# Completing a square for each off-diagonal term: one empty orbital and two lone pairs of Zn(O)H⁻

Zn(O)H⁻, linear at the metal. It lies along z. We keep 4 electrons in 3 localized RHF/def2-SVP orbitals, and freeze the other 36. Filled in the mean field: 1 = px(O), 2 = py(O). Empty: 3 = px(Zn).

H = Σ h_pq E_pq + ½ Σ (pq|rs) (E_pq E_rs − δ_qr E_ps), where E_pq = a†_p↑ a_q↑ + a†_p↓ a_q↓. It is defined by these rounded integrals, in units of 10 millihartree, with h_pq = h_qp and (pq|rs) = (qp|rs) = (rs|pq). Any others are zero.
h11 = −191, h22 = −191, h33 = −74, h13 = 38
(11|11) = 66, (11|22) = 60, (11|33) = 34, (22|22) = 66, (22|33) = 32, (33|33) = 36
(12|12) = 3, (13|13) = 7, (23|23) = 1
(11|13) = −14, (22|13) = −12
(12|23) = −1

Proved bounds are rounded outwards, the gaps between them come from the printed numbers, and a number after “at most” is rounded up. Means, estimates and other approximate numbers below are rounded one at a time, so a list of them can miss its exact total in the last digit, and one that shows as zero may just be small. The bounds and gains that are used to compare choices come from unrounded coefficients, so a proof with rounded ones can differ from them. Choices that are combined are tuned again together, so their gains do not simply add.

The aim is to bound the lowest energy E with two up and two down electrons from below, by using the Cauchy–Schwarz inequality to trade every term that moves electrons for terms that only count them.

## A trial state

H is small enough to diagonalize numerically, so we use the ground state and its energy to choose a short trial state, allowing up to nine configurations and 30 determinants in all. For an upper bound, mix these configurations, where |220⟩ means a†_1↑ a†_1↓ a†_2↑ a†_2↓ acting on the vacuum, and so on:
φ1 = |220⟩
φ2 = |022⟩
The determinant |220⟩ has the energy −2·191 − 2·191 + 66 + 66 + 4·60 − 2·3 = −398. By the Slater–Condon rules, the lower triangle of ⟨φi|H + 398|φj⟩ is
φ1: 0
φ2: 7, 96
Take ψ = 50 φ1 − 4 φ2. Then ⟨ψ|H + 398|ψ⟩ = −1264 and ⟨ψ|ψ⟩ = 2516, so E ≤ −398 − 1264/2516 ≤ −398.50.

## The terms to pay for

Write a1 = a_1↑ and b1 = a_1↓, x1 = a1†a1 and y1 = b1†b1 for their occupations, x1′ = 1 − x1, and so on. Let D be the part of H that is diagonal in these occupations. The ground state can be taken even or odd under reversing all spins. Then a term and its mirror image have the same mean, so we add their coefficients, and we average over each determinant and its mirror image. Measured from −398, D has the values
|220⟩ 0, |2↑↓⟩ 27, |↑2↓⟩ 31, |↑↓2⟩ 88, |202⟩ 92, |022⟩ 96

The amplitude of a single hop can depend on the other occupations. Wherever the hop can act, we can rewrite it by using x + x′ = 1 and the fixed numbers of electrons: the x′ add up to 1 and the y′ add up to 1. We choose the form whose pieces will be cheapest, which usually means factors that are rarely 1 in ψ:
a3†a1: 76 − 28 y1 − 22 x2 − 24 y2 becomes 30 y1′ + 26 y2′ + 2 y3′

The rest of H is then Σ t (X + X†), with these terms.

| term | X | t | 2t ⟨X⟩ in ψ |
| --- | --- | --- | --- |
| 1 | a1†b2†b1a2 | 3 | 0.00 |
| 2 | a1†b3†b2a2 | −2 | 0.00 |
| 3 | a1†b3†b1a3 | 7 | 0.00 |
| 4 | a2†b2†b1a1 | 3 | 0.00 |
| 5 | a2†b3†b2a1 | −2 | 0.00 |
| 6 | a2†b3†b2a3 | 1 | 0.00 |
| 7 | a3†b3†b1a1 | 7 | −1.11 |
| 8 | a3†b3†b2a2 | 1 | 0.00 |
| 9 | y1′a3†a1 | 30 | 0.00 |
| 10 | y2′a3†a1 | 26 | 0.00 |
| 11 | y3′a3†a1 | 2 | 0.00 |

## Choosing how to factor each term

If X = ±A†B, and α and β are positive with αβ ≥ t², then
α A†A + β B†B + t (X + X†) = (αA ± tB)†(αA ± tB)/α + (β − t²/α) B†B ≥ 0.
So the term can be traded for −α A†A − β B†B, which is diagonal. In a state where these two have the means p and q, the best ratio is α/β = q/p, and the trade costs 2|t| √(pq). We want the factoring with the smallest pq, among those with at most two fermion operators in each factor. To estimate p and q, use ψ, adding 0.001 to the probability of every determinant, without normalizing again, so that none is free.

Term 3, a1†b3†b1a3:
(b3a1)†(b1a3): ⟨x1y3⟩ ≈ 0.004 and ⟨x3y1⟩ ≈ 0.004, which costs about 0.06
−(b1†a1)†(b3†a3): ⟨x1y1′⟩ ≈ 0.002 and ⟨x3y3′⟩ ≈ 0.002, which costs about 0.03
(a3†a1)†(b3†b1): ⟨x1x3′⟩ ≈ 0.9966 and ⟨y1y3′⟩ ≈ 0.9966, which costs about 13.95
(b1†b3)†(a1†a3): ⟨y1′y3⟩ ≈ 0.009 and ⟨x1′x3⟩ ≈ 0.009, which costs about 0.13
−(a3†b3)†(a1†b1): ⟨x3′y3⟩ ≈ 0.002 and ⟨x1′y1⟩ ≈ 0.002, which costs about 0.03
(a3†b1†)†(a1†b3†): ⟨x3′y1′⟩ ≈ 0.001 and ⟨x1′y3′⟩ ≈ 0.001, which costs about 0.01
Take (a3†b1†)†(a1†b3†).

Term 7, a3†b3†b1a1:
(b3a3)†(b1a1): ⟨x3y3⟩ ≈ 0.01036 and ⟨x1y1⟩ ≈ 0.99764, which costs about 1.42
−(b1†a3)†(b3†a1): ⟨x3y1′⟩ ≈ 0.0084 and ⟨x1y3′⟩ ≈ 0.9956, which costs about 1.28
(a1†a3)†(b3†b1): ⟨x1′x3⟩ ≈ 0.00936 and ⟨y1y3′⟩ ≈ 0.99664, which costs about 1.35
(b1†b3)†(a3†a1): ⟨y1′y3⟩ ≈ 0.00936 and ⟨x1x3′⟩ ≈ 0.99664, which costs about 1.35
−(a1†b3)†(a3†b1): ⟨x1′y3⟩ ≈ 0.0084 and ⟨x3′y1⟩ ≈ 0.9956, which costs about 1.28
(a1†b1†)†(a3†b3†): ⟨x1′y1′⟩ ≈ 0.0074 and ⟨x3′y3′⟩ ≈ 0.9946, which costs about 1.20
Take (a1†b1†)†(a3†b3†).

Term 9, y1′a3†a1:
(b1†a3)†(b1†a1): ⟨x3y1′⟩ ≈ 0.0084 and ⟨x1y1′⟩ ≈ 0.0020, which costs about 0.25
−(a1†b1†)†(a3†b1†): ⟨x1′y1′⟩ ≈ 0.007 and ⟨x3′y1′⟩ ≈ 0.001, which costs about 0.16
(y1′)†(a3†a1): ⟨y1′⟩ ≈ 0.009359 and ⟨x1x3′⟩ ≈ 0.996641, which costs about 5.79
(a1†a3)†(y1′): ⟨x1′x3⟩ ≈ 0.0094 and ⟨y1′⟩ ≈ 0.0094, which costs about 0.56
Take −(a1†b1†)†(a3†b1†).

Term 10, y2′a3†a1:
(b2†a3)†(b2†a1): ⟨x3y2′⟩ ≈ 0.002 and ⟨x1y2′⟩ ≈ 0.002, which costs about 0.10
−(a1†b2†)†(a3†b2†): ⟨x1′y2′⟩ ≈ 0.001 and ⟨x3′y2′⟩ ≈ 0.001, which costs about 0.05
(y2′)†(a3†a1): ⟨y2′⟩ ≈ 0.003 and ⟨x1x3′⟩ ≈ 0.997, which costs about 2.84
(a1†a3)†(y2′): ⟨x1′x3⟩ ≈ 0.0094 and ⟨y2′⟩ ≈ 0.0030, which costs about 0.28
Take −(a1†b2†)†(a3†b2†).

## Balancing the squares

Factor the other terms by the same rule. The bound will be the lowest value of what is left of D, so no determinant may be lowered too far. Each proof is tuned with a small margin for rounding and a slight preference for small α and β, which can lower its bound a little. With the ratios that suit ψ, |↑2↓⟩ would be left at about −49.2. Shifting the ratios numerically, to make the lowest value as high as possible, gives these.

| term | t | X | α A†A | β B†B | slack in ψ |
| --- | --- | --- | --- | --- | --- |
| 1 | 3 | (a2†b1†)†(a1†b2†) | 3 x2′y1′ | 3 x1′y2′ | 0.00 |
| 2 | −2 | (a2†b2†)†(a1†b3†) | 12 x2′y2′ | 0.34 x1′y3′ | 0.00 |
| 3 | 7 | (a3†b1†)†(a1†b3†) | 7 x3′y1′ | 7 x1′y3′ | 0.00 |
| 4 | 3 | (a1†b1†)†(a2†b2†) | 0.48 x1′y1′ | 19 x2′y2′ | 0.00 |
| 5 | −2 | (a1†b2†)†(a2†b3†) | 2 x1′y2′ | 2 x2′y3′ | 0.00 |
| 6 | 1 | (a3†b2†)†(a2†b3†) | x3′y2′ | x2′y3′ | 0.00 |
| 7 | 7 | (a1†b1†)†(a3†b3†) | 66 x1′y1′ | 0.75 x3′y3′ | 0.05 |
| 8 | 1 | (a2†b2†)†(a3†b3†) | 60 x2′y2′ | 0.02 x3′y3′ | 0.02 |
| 9 | 30 | −(a1†b1†)†(a3†b1†) | 29.81 x1′y1′ | 30.2 x3′y1′ | 0.19 |
| 10 | 26 | −(a1†b2†)†(a3†b2†) | 26 x1′y2′ | 26 x3′y2′ | 0.00 |
| 11 | 2 | −(a1†b3†)†(a3†b3†) | 19 x1′y3′ | 0.22 x3′y3′ | 0.22 |

What is left of D is
|220⟩ −0.99, |2↑↓⟩ 12, |↑2↓⟩ −0.77, |↑↓2⟩ 71, |202⟩ 1, |022⟩ −0.29
Its lowest value gives E ≥ −398 − 0.99 = −398.99. That is at most 0.49 below the upper bound. The slacks in the table account for 0.48, and determinants that are left above the lowest for 0.00. Rounding accounts for the remaining 0.01.

## Looking for better squares

No ratios can do much better with these squares, because they can't rule out a mixture of determinants with about these probabilities, each including its mirror image, in which the terms lower the energy by as much as the squares allow:
|220⟩ 0.968, |↑2↓⟩ 0.021, |202⟩ 0.00026, |022⟩ 0.011
These are rounded, and any under 0.000001 are left out, so they may not add up to exactly 1.

A new square can help only if it rules that mixture out.
- Another factoring can help only if its pq is smaller for the mixture.
- Putting 1 = a†a + aa† between A† and B, for any spin orbital, gives factors with one more fermion operator, which lower fewer determinants.
- A square of two products lets its term lower the energy, whatever its sign in ψ. If the term doesn't really lower the energy, add a third product that cancels the other two on ψ. Its cross terms change other terms' coefficients.

For each term, we scan all the other factorings, and all the ways to insert 1 just once in its present factoring, to find which cost least for the mixture. We also scan the terms' factors for a third product that cancels well. The candidates are the most promising few of each kind, judged by their costs and by the terms' signs in ψ.

With the best unrounded ratios, the squares so far give about −398.96. Here are the candidates that the scan picks, with costs from the unrounded probabilities, and each with the rise from that when all the ratios are balanced again (computed, not proved).
1. Factor some of term 1 as −(b1†a1)†(b2†a2). Its cost for the mixture goes from 0.00 to 0.00. Rise: 0.00.
2. Factor some of term 3 as −(b1†a1)†(b3†a3). Its cost for the mixture goes from 0.15 to 0.15. Rise: 0.00.
3. Square a1†b1† + a2†b2† + 0.08 a3†b3† for term 4. That term's full cost for the mixture is 0.01, and it contributes 0.00 in ψ. Rise: 0.01.
4. Square a1†b1† − a3†b1† + 0.08 a3†b3† for term 9. That term's full cost for the mixture is 0.63, and it contributes 0.00 in ψ. Rise: 0.43.
We add them in turn, largest rise first, and keep up to four that each gain more than 0.03 plus 6% of the gap to the upper bound, both alone and on top of those already kept. If together they close less than 15% of that gap, we keep none.
Take candidate 4, for a bound of about −398.53.

We scan again, and try three candidates, but none adds enough to keep. The best would raise the bound by about 0.01 (computed, not proved).

## The improved proof

With |A|² = A†A, subtract
25|a1†b1† − a3†b1† + 0.08 a3†b3†|², which takes 25 x1′y1′ + 25 x3′y1′ + 0.16 x3′y3′ from D
That leaves t = 5 for term 7, t = 5 for term 9 and t = 0 for term 11.

| term | t | X | α A†A | β B†B | slack in ψ |
| --- | --- | --- | --- | --- | --- |
| 1 | 3 | (a2†b1†)†(a1†b2†) | 3 x2′y1′ | 3 x1′y2′ | 0.00 |
| 2 | −2 | (a2†b2†)†(a1†b3†) | 2.39 x2′y2′ | 1.68 x1′y3′ | 0.00 |
| 3 | 7 | (a3†b1†)†(a1†b3†) | 7 x3′y1′ | 7 x1′y3′ | 0.00 |
| 4 | 3 | (a1†b1†)†(a2†b2†) | 0.6 x1′y1′ | 15 x2′y2′ | 0.00 |
| 5 | −2 | (a1†b2†)†(a2†b3†) | 2 x1′y2′ | 2 x2′y3′ | 0.00 |
| 6 | 1 | (a3†b2†)†(a2†b3†) | x3′y2′ | x2′y3′ | 0.00 |
| 7 | 5 | (a1†b1†)†(a3†b3†) | 69 x1′y1′ | 0.37 x3′y3′ | 0.01 |
| 8 | 1 | (a2†b2†)†(a3†b3†) | 73 x2′y2′ | 0.02 x3′y3′ | 0.02 |
| 9 | 5 | −(a1†b1†)†(a3†b1†) | 1.13 x1′y1′ | 22.2 x3′y1′ | 0.01 |
| 10 | 26 | −(a1†b2†)†(a3†b2†) | 26 x1′y2′ | 26 x3′y2′ | 0.00 |

What is left of D is
|220⟩ −0.55, |2↑↓⟩ 12, |↑2↓⟩ −0.44, |↑↓2⟩ 71, |202⟩ 1.61, |022⟩ 0.27
Its lowest value gives E ≥ −398 − 0.55 = −398.55. That is at most 0.05 below the upper bound. The slacks in the table account for 0.04, the squares of three products for 0.00, and determinants that are left above the lowest for 0.01.

## Result

So −398.55 ≤ E ≤ −398.50 is proved for this Hamiltonian. The window is 0.05 wide (about 0.50 millihartree), against the 0.5 by which the upper bound lies below the lowest determinant. Diagonalizing in floating point gives E ≈ −398.51, which isn't part of the proof.

# The same method for 4 electrons in 4 orbitals of N-methylacetamide with its C1–N bond stretched to 2.35 Å

N-methylacetamide (C₃H₇NO, SMILES CNC(C)=O, with its heavy atoms numbered from the left), with its C1–N bond stretched from 1.44 to 2.35 Å. Bond lengths in Å: N–C3 1.35; C3–O 1.21. We keep 4 electrons in 4 localized RHF/6-31G orbitals, and freeze the other 36. Filled in the mean field: 1 = σ(C1–N), 2 = π(C3–O). Empty: 3 = σ*(C1–N), 4 = π*(N–C3–O). Only the repulsion integrals that round to at least 20 millihartree in size are kept, and the mean field of the others is included in h.

H = Σ h_pq E_pq + ½ Σ (pq|rs) (E_pq E_rs − δ_qr E_ps), where E_pq = a†_p↑ a_q↑ + a†_p↓ a_q↓. It is defined by these rounded integrals, in units of 10 millihartree, with h_pq = h_qp and (pq|rs) = (qp|rs) = (rs|pq). Any others are zero.
h11 = −164, h22 = −152, h33 = −106, h44 = −112, h13 = 18, h24 = −5
(11|11) = 59, (11|22) = 22, (11|33) = 46, (11|44) = 30, (22|22) = 61, (22|33) = 19, (22|44) = 48, (33|33) = 52, (33|44) = 23, (44|44) = 53
(13|13) = 14, (24|24) = 13
(11|13) = −12, (11|24) = −3, (22|13) = −3, (22|24) = 11, (33|13) = 2, (33|24) = −2, (44|13) = −6, (44|24) = −3

The aim is to bound the lowest energy E with two up and two down electrons from below, by using the Cauchy–Schwarz inequality to trade every term that moves electrons for terms that only count them.

## A trial state

H is small enough to diagonalize numerically, so we use the ground state and its energy to choose a short trial state, allowing up to nine configurations and 30 determinants in all. For an upper bound, mix these configurations, where |↑2↓0⟩ means a†_1↑ a†_2↑ a†_2↓ a†_3↓ acting on the vacuum, and so on:
φ1 = |2200⟩
φ2 = |0220⟩
φ3 = |2002⟩
φ4 = |↑2↓0⟩ − |↓2↑0⟩
φ5 = |2↑0↓⟩ − |2↓0↑⟩
φ6 = |0022⟩
φ7 = |↑0↓2⟩ − |↓0↑2⟩
The determinant |2200⟩ has the energy −2·164 − 2·152 + 59 + 61 + 4·22 = −424. By the Slater–Condon rules, the lower triangle of ⟨φi|H + 424|φj⟩ is
φ1: 0
φ2: 14, 97
φ3: 13, 0, 104
φ4: 0, 28, 0, 106
φ5: 0, 0, −28, 0, 112
φ6: 0, 13, 14, 0, 0, 185
φ7: 0, 0, −12, 26, 0, 16, 298
Take ψ = 100 φ1 − 15 φ2 − 13 φ3 + 4 φ4 − 3 φ5 + 2 φ6 − φ7. Then ⟨ψ|H + 424|ψ⟩ = −40293 and ⟨ψ|ψ⟩ = 10450, so E ≤ −424 − 40293/10450 ≤ −427.85.

## The terms to pay for

The ground state can be taken even or odd under reversing all spins. Then a term and its mirror image have the same mean, so we add their coefficients, and we average over each determinant and its mirror image. Measured from −424, D has the values
|2200⟩ 0, |2↑↓0⟩ 38, |↑2↓0⟩ 39, |2↑0↓⟩ 43, |↑↓↑↓⟩ 51, |↑20↓⟩ 62, |↑↓↓↑⟩ 78, |↑↑↓↓⟩ 78, |↑↓20⟩ 86, |0220⟩ 97, |20↑↓⟩ 98, |↑↓02⟩ 102, |2002⟩ 104, |02↑↓⟩ 107, |0↑2↓⟩ 132, |↑0↓2⟩ 135, |↑02↓⟩ 142, |0↑↓2⟩ 143, |2020⟩ 151, |0202⟩ 176, |0022⟩ 185

The amplitude of a single hop can depend on the other occupations. Wherever the hop can act, we can rewrite it by using x + x′ = 1 and the fixed numbers of electrons: the x add up to 2 and the y add up to 2. We choose the form whose pieces will be cheapest, which usually means factors that are rarely 1 in ψ:
a3†a1: 36 − 24 y1 − 6 x2 − 6 y2 + 4 y3 − 12 x4 − 12 y4 becomes 18 y1′ − 6 x2′ + 10 y3 − 6 y4
a4†a2: −10 − 6 x1 − 6 y1 + 22 y2 − 4 x3 − 4 y3 − 6 y4 becomes 2 x1′ + 2 y1′ − 26 y2′ − 2 y4

The rest of H is then Σ t (X + X†), with these terms.

| term | X | t | 2t ⟨X⟩ in ψ |
| --- | --- | --- | --- |
| 1 | a1†b3†b1a3 | 14 | 0.05 |
| 2 | a2†b4†b2a4 | 13 | 0.02 |
| 3 | a3†b3†b1a1 | 14 | −4.09 |
| 4 | a4†b4†b2a2 | 13 | −3.33 |
| 5 | y1′a3†a1 | 18 | −0.21 |
| 6 | x2′a3†a1 | −6 | −0.01 |
| 7 | y3a3†a1 | 10 | −0.12 |
| 8 | y4a3†a1 | −6 | −0.01 |
| 9 | x1′a4†a2 | 2 | 0.00 |
| 10 | y1′a4†a2 | 2 | 0.00 |
| 11 | y2′a4†a2 | −26 | −0.19 |
| 12 | y4a4†a2 | −2 | −0.01 |

## Choosing how to factor each term

Term 1, a1†b3†b1a3:
(b3a1)†(b1a3): ⟨x1y3⟩ ≈ 0.0106 and ⟨x3y1⟩ ≈ 0.0106, which costs about 0.30
−(b1†a1)†(b3†a3): ⟨x1y1′⟩ ≈ 0.0106 and ⟨x3y3′⟩ ≈ 0.0106, which costs about 0.30
(a3†a1)†(b3†b1): ⟨x1x3′⟩ ≈ 0.9885 and ⟨y1y3′⟩ ≈ 0.9885, which costs about 27.68
(b1†b3)†(a1†a3): ⟨y1′y3⟩ ≈ 0.03554 and ⟨x1′x3⟩ ≈ 0.03554, which costs about 1.00
−(a3†b3)†(a1†b1): ⟨x3′y3⟩ ≈ 0.0106 and ⟨x1′y1⟩ ≈ 0.0106, which costs about 0.30
(a3†b1†)†(a1†b3†): ⟨x3′y1′⟩ ≈ 0.0106 and ⟨x1′y3′⟩ ≈ 0.0106, which costs about 0.30
Take (b3a1)†(b1a3).

Term 3, a3†b3†b1a1:
(b3a3)†(b1a1): ⟨x3y3⟩ ≈ 0.0309 and ⟨x1y1⟩ ≈ 0.9838, which costs about 4.88
−(b1†a3)†(b3†a1): ⟨x3y1′⟩ ≈ 0.0309 and ⟨x1y3′⟩ ≈ 0.9838, which costs about 4.88
(a1†a3)†(b3†b1): ⟨x1′x3⟩ ≈ 0.0355 and ⟨y1y3′⟩ ≈ 0.9885, which costs about 5.25
(b1†b3)†(a3†a1): ⟨y1′y3⟩ ≈ 0.0355 and ⟨x1x3′⟩ ≈ 0.9885, which costs about 5.25
−(a1†b3)†(a3†b1): ⟨x1′y3⟩ ≈ 0.0309 and ⟨x3′y1⟩ ≈ 0.9838, which costs about 4.88
(a1†b1†)†(a3†b3†): ⟨x1′y1′⟩ ≈ 0.0309 and ⟨x3′y3′⟩ ≈ 0.9838, which costs about 4.88
Take (b3a3)†(b1a1).

Term 4, a4†b4†b2a2:
(b4a4)†(b2a2): ⟨x4y4⟩ ≈ 0.0257 and ⟨x2y2⟩ ≈ 0.9905, which costs about 4.15
−(b2†a4)†(b4†a2): ⟨x4y2′⟩ ≈ 0.0257 and ⟨x2y4′⟩ ≈ 0.9905, which costs about 4.15
(a2†a4)†(b4†b2): ⟨x2′x4⟩ ≈ 0.0296 and ⟨y2y4′⟩ ≈ 0.9944, which costs about 4.46
(b2†b4)†(a4†a2): ⟨y2′y4⟩ ≈ 0.0296 and ⟨x2x4′⟩ ≈ 0.9944, which costs about 4.46
−(a2†b4)†(a4†b2): ⟨x2′y4⟩ ≈ 0.0257 and ⟨x4′y2⟩ ≈ 0.9905, which costs about 4.15
(a2†b2†)†(a4†b4†): ⟨x2′y2′⟩ ≈ 0.0257 and ⟨x4′y4′⟩ ≈ 0.9905, which costs about 4.15
Take (b4a4)†(b2a2).

Term 8, y4a3†a1:
(b4a3)†(b4a1): ⟨x3y4⟩ ≈ 0.0095 and ⟨x1y4⟩ ≈ 0.0261, which costs about 0.19
−(a1†b4)†(a3†b4): ⟨x1′y4⟩ ≈ 0.0095 and ⟨x3′y4⟩ ≈ 0.0261, which costs about 0.19
(y4)†(a3†a1): ⟨y4⟩ ≈ 0.0356 and ⟨x1x3′⟩ ≈ 0.9885, which costs about 2.25
(a1†a3)†(y4): ⟨x1′x3⟩ ≈ 0.036 and ⟨y4⟩ ≈ 0.036, which costs about 0.43
Take (b4a3)†(b4a1).

Term 11, y2′a4†a2:
(b2†a4)†(b2†a2): ⟨x4y2′⟩ ≈ 0.0257 and ⟨x2y2′⟩ ≈ 0.0099, which costs about 0.83
−(a2†b2†)†(a4†b2†): ⟨x2′y2′⟩ ≈ 0.0257 and ⟨x4′y2′⟩ ≈ 0.0099, which costs about 0.83
(y2′)†(a4†a2): ⟨y2′⟩ ≈ 0.0356 and ⟨x2x4′⟩ ≈ 0.9944, which costs about 9.78
(a2†a4)†(y2′): ⟨x2′x4⟩ ≈ 0.0296 and ⟨y2′⟩ ≈ 0.0356, which costs about 1.69
Take (b2†a4)†(b2†a2).

## Balancing the squares

Factor the other terms by the same rule. With the ratios that suit ψ, |↑↓20⟩ would be left at about −63.5. Shifting the ratios numerically, to make the lowest value as high as possible, gives these.

| term | t | X | α A†A | β B†B | slack in ψ |
| --- | --- | --- | --- | --- | --- |
| 1 | 14 | (b3a1)†(b1a3) | 14 x1y3 | 14 x3y1 | 0.09 |
| 2 | 13 | (b4a2)†(b2a4) | 13 x2y4 | 13 x4y2 | 0.04 |
| 3 | 14 | (b3a3)†(b1a1) | 38.9 x3y3 | 5.04 x1y1 | 1.68 |
| 4 | 13 | (b4a4)†(b2a2) | 54.3 x4y4 | 3.12 x2y2 | 0.64 |
| 5 | 18 | (b1†a3)†(b1†a1) | 21 x3y1′ | 15.43 x1y1′ | 0.27 |
| 6 | −6 | (a1†a2†)†(a2†a3†) | 11.4 x1′x2′ | 3.16 x2′x3′ | 0.05 |
| 7 | 10 | (b3a3)†(b3a1) | 7.25 x3y3 | 13.8 x1y3 | 0.06 |
| 8 | −6 | (b4a3)†(b4a1) | 11.4 x3y4 | 3.16 x1y4 | 0.05 |
| 9 | 2 | −(a1†a2†)†(a1†a4†) | 5.8 x1′x2′ | 0.69 x1′x4′ | 0.02 |
| 10 | 2 | (b1†a4)†(b1†a2) | 0.14 x4y1′ | 29 x2y1′ | 0.67 |
| 11 | −26 | (b2†a4)†(b2†a2) | 40.9 x4y2′ | 16.53 x2y2′ | 0.51 |
| 12 | −2 | (b4a4)†(b4a2) | 1.27 x4y4 | 3.17 x2y4 | 0.01 |

What is left of D is
|2200⟩ −8.16, |2↑↓0⟩ 3.795, |↑2↓0⟩ −7.58, |2↑0↓⟩ 11.95, |↑↓↑↓⟩ −3.21, |↑20↓⟩ 20.5, |↑↓↓↑⟩ 18.84, |↑↑↓↓⟩ 1.855, |↑↓20⟩ −7.875, |0220⟩ −2.96, |20↑↓⟩ 42.75, |↑↓02⟩ −7.815, |2002⟩ −3.83, |02↑↓⟩ 43.68, |0↑2↓⟩ 12.785, |↑0↓2⟩ −7.615, |↑02↓⟩ 20.405, |0↑↓2⟩ 4.69, |2020⟩ 58.01, |0202⟩ 59, |0022⟩ −7.36
Its lowest value gives E ≥ −424 − 8.16 = −432.16. That is at most 4.31 below the upper bound. The slacks in the table account for 4.09, and determinants that are left above the lowest for 0.22.

## Looking for better squares

No ratios can do much better with these squares, because they can't rule out a mixture of determinants with about these probabilities, each including its mirror image, in which the terms lower the energy by as much as the squares allow:
|2200⟩ 0.846, |↑2↓0⟩ 0.00023, |↑↓20⟩ 0.105, |↑↓02⟩ 0.038, |↑0↓2⟩ 0.0069, |0022⟩ 0.0028
These are rounded, and any under 0.000001 are left out, so they may not add up to exactly 1.

With the best unrounded ratios, the squares so far give about −432.10. Here are the candidates that the scan picks, with costs from the unrounded probabilities, and each with the rise from that when all the ratios are balanced again (computed, not proved).
1. Square b3a1 + b1a3 + 0.54 b3a3 for term 1. That term's full cost for the mixture is 1.57, and it contributes 0.05 in ψ. Rise: 0.98.
2. Factor some of term 3 as (a1†b1†)†(a3†b3†). Its cost for the mixture goes from 8.47 to 1.39. Rise: 1.94.
3. Insert x2 + x2′ in term 3, for −(b3a3a2)†(b1a2a1) + (a2†b3a3)†(a2†b1a1). Its cost for the mixture goes from 8.47 to 5.91. Rise: 1.77.
4. Factor some of term 4 as (a2†b2†)†(a4†b4†). Its cost for the mixture goes from 5.24 to 2.49. Rise: 0.16.
5. Insert x1 + x1′ in term 4, for (b4a4a1)†(b2a2a1) + (a1†b4a4)†(a1†b2a2). Its cost for the mixture goes from 5.24 to 3.64. Rise: 0.45.
6. Insert x1 + x1′ in term 5, for −(a1†b1†a3)†(x1b1†). Its cost for the mixture goes from 2.33 to 0.52. Rise: 1.03.
7. Square b1†a3 + b1†a1 − 2.6 b3†a3 for term 5. That term's full cost for the mixture is 2.33, and it contributes −0.21 in ψ. Rise: 1.07.
8. Square b3a3 + b3a1 + 2.6 b1a3 for term 7. That term's full cost for the mixture is 1.56, and it contributes −0.12 in ψ. Rise: 0.72.
Take candidates 2, 3 and 5, for a bound of about −428.86. The other large rises overlap with these.

What can't be ruled out now is a mixture of determinants with about these probabilities, each including its mirror image, in which the terms lower the energy by as much as the squares allow:
|2200⟩ 0.910, |2↑↓0⟩ 0.0035, |↑2↓0⟩ 0.0068, |↑↓↑↓⟩ 0.0016, |↑↑↓↓⟩ 0.0011, |↑↓20⟩ 0.0018, |0220⟩ 0.031, |↑↓02⟩ 0.030, |2002⟩ 0.011, |0↑2↓⟩ 0.0034
These are rounded, and any under 0.000001 are left out, so they may not add up to exactly 1.

With the best unrounded ratios, the squares so far give about −428.86. Here are the candidates that the scan picks, with costs from the unrounded probabilities, and each with the rise from that when all the ratios are balanced again (computed, not proved).
1. Square b3a1 + b1a3 + 0.54 b3a3 for term 1. That term's full cost for the mixture is 0.18, and it contributes 0.05 in ψ. Rise: 0.08.
2. Insert x4 + x4′ in term 2, for −(a4†b4a2)†(x4b2). Its cost for the mixture goes from 0.44 to 0.16. Rise: 0.17.
3. Square b4a2 + b2a4 − 0.45 b4a4 for term 2. That term's full cost for the mixture is 0.44, and it contributes 0.02 in ψ. Rise: 0.08.
4. Factor some of term 4 as (a2†b2†)†(a4†b4†). Its cost for the mixture goes from 4.60 to 2.70. Rise: 0.26.
5. Insert y3 + y3′ in term 5, for (b1†b3a3)†(b1†b3a1) + (b1†b3†a3)†(b1†b3†a1). Its cost for the mixture goes from 0.97 to 0.60. Rise: 0.19.
6. Square b1†a3 + b1†a1 − 2.6 b3†a3 for term 5. That term's full cost for the mixture is 0.97, and it contributes −0.21 in ψ. Rise: 0.04.
7. Factor some of term 11 as −(a2†b2†)†(a4†b2†). Its cost for the mixture goes from 1.22 to 0.39. Rise: 0.29.
8. Insert x4 + x4′ in term 11, for −(x4b2†)†(a4†b2†a2). Its cost for the mixture goes from 1.22 to 0.60. Rise: 0.27.
Take candidate 7, for a bound of about −428.57.

We allow only two rounds, so we stop here.

## The improved proof

| term | t | X | α A†A | β B†B | slack in ψ |
| --- | --- | --- | --- | --- | --- |
| 1 | 14 | (b3a1)†(b1a3) | 14 x1y3 | 14 x3y1 | 0.09 |
| 2 | 13 | (b4a2)†(b2a4) | 13 x2y4 | 13 x4y2 | 0.04 |
| 3 | 9 | (a1†b1†)†(a3†b3†) | 50.6 x1′y1′ | 1.61 x3′y3′ | 0.05 |
| 3 | 5 | −(b3a3a2)†(b1a2a1) | 29.3 x2x3y3 | 0.86 x1x2y1 | 0.02 |
| 3 | 5 | (a2†b3a3)†(a2†b1a1) | 12.4 x2′x3y3 | 2.02 x1x2′y1 | 0.01 |
| 4 | 13 | (b4a4a1)†(b2a2a1) | 78.8 x1x4y4 | 2.15 x1x2y2 | 0.10 |
| 4 | 13 | (a1†b4a4)†(a1†b2a2) | 46 x1′x4y4 | 3.68 x1′x2y2 | 0.02 |
| 5 | 18 | (b1†a3)†(b1†a1) | 9.48 x3y1′ | 34.2 x1y1′ | 0.05 |
| 6 | −6 | (a1†a2†)†(a2†a3†) | 10.9 x1′x2′ | 3.31 x2′x3′ | 0.05 |
| 7 | 10 | (b3a3)†(b3a1) | 6.03 x3y3 | 16.6 x1y3 | 0.04 |
| 8 | −6 | (b4a3)†(b4a1) | 10.9 x3y4 | 3.31 x1y4 | 0.05 |
| 9 | 2 | −(a1†a2†)†(a1†a4†) | 3.76 x1′x2′ | 1.07 x1′x4′ | 0.03 |
| 10 | 2 | (b1†a4)†(b1†a2) | 3.73 x4y1′ | 1.08 x2y1′ | 0.03 |
| 11 | −1.1 | (b2†a4)†(b2†a2) | 0.81 x4y2′ | 1.5 x2y2′ | 0.01 |
| 11 | −24.9 | −(a2†b2†)†(a4†b2†) | 17.32 x2′y2′ | 35.8 x4′y2′ | 0.14 |
| 12 | −2 | (b4a4)†(b4a2) | 1.21 x4y4 | 3.31 x2y4 | 0.01 |

What is left of D is
|2200⟩ −4.62, |2↑↓0⟩ −4.39, |↑2↓0⟩ −4.39, |2↑0↓⟩ 3.335, |↑↓↑↓⟩ 20.9, |↑20↓⟩ 23.525, |↑↓↓↑⟩ −4.21, |↑↑↓↓⟩ −4.23, |↑↓20⟩ −4.205, |0220⟩ −4.24, |20↑↓⟩ 29.295, |↑↓02⟩ −1.305, |2002⟩ −4.39, |02↑↓⟩ 24.395, |0↑2↓⟩ −3.985, |↑0↓2⟩ −4.095, |↑02↓⟩ 29.37, |0↑↓2⟩ 7.59, |2020⟩ 32.83, |0202⟩ 38.78, |0022⟩ 11.86
Its lowest value gives E ≥ −424 − 4.62 = −428.62. That is at most 0.77 below the upper bound. The slacks in the table account for 0.74, and determinants that are left above the lowest for 0.03.

## Result

So −428.62 ≤ E ≤ −427.85 is proved for this Hamiltonian. The window is 0.77 wide (about 7.7 millihartree), against the 3.85 by which the upper bound lies below the lowest determinant. Diagonalizing in floating point gives E ≈ −427.87, which isn't part of the proof.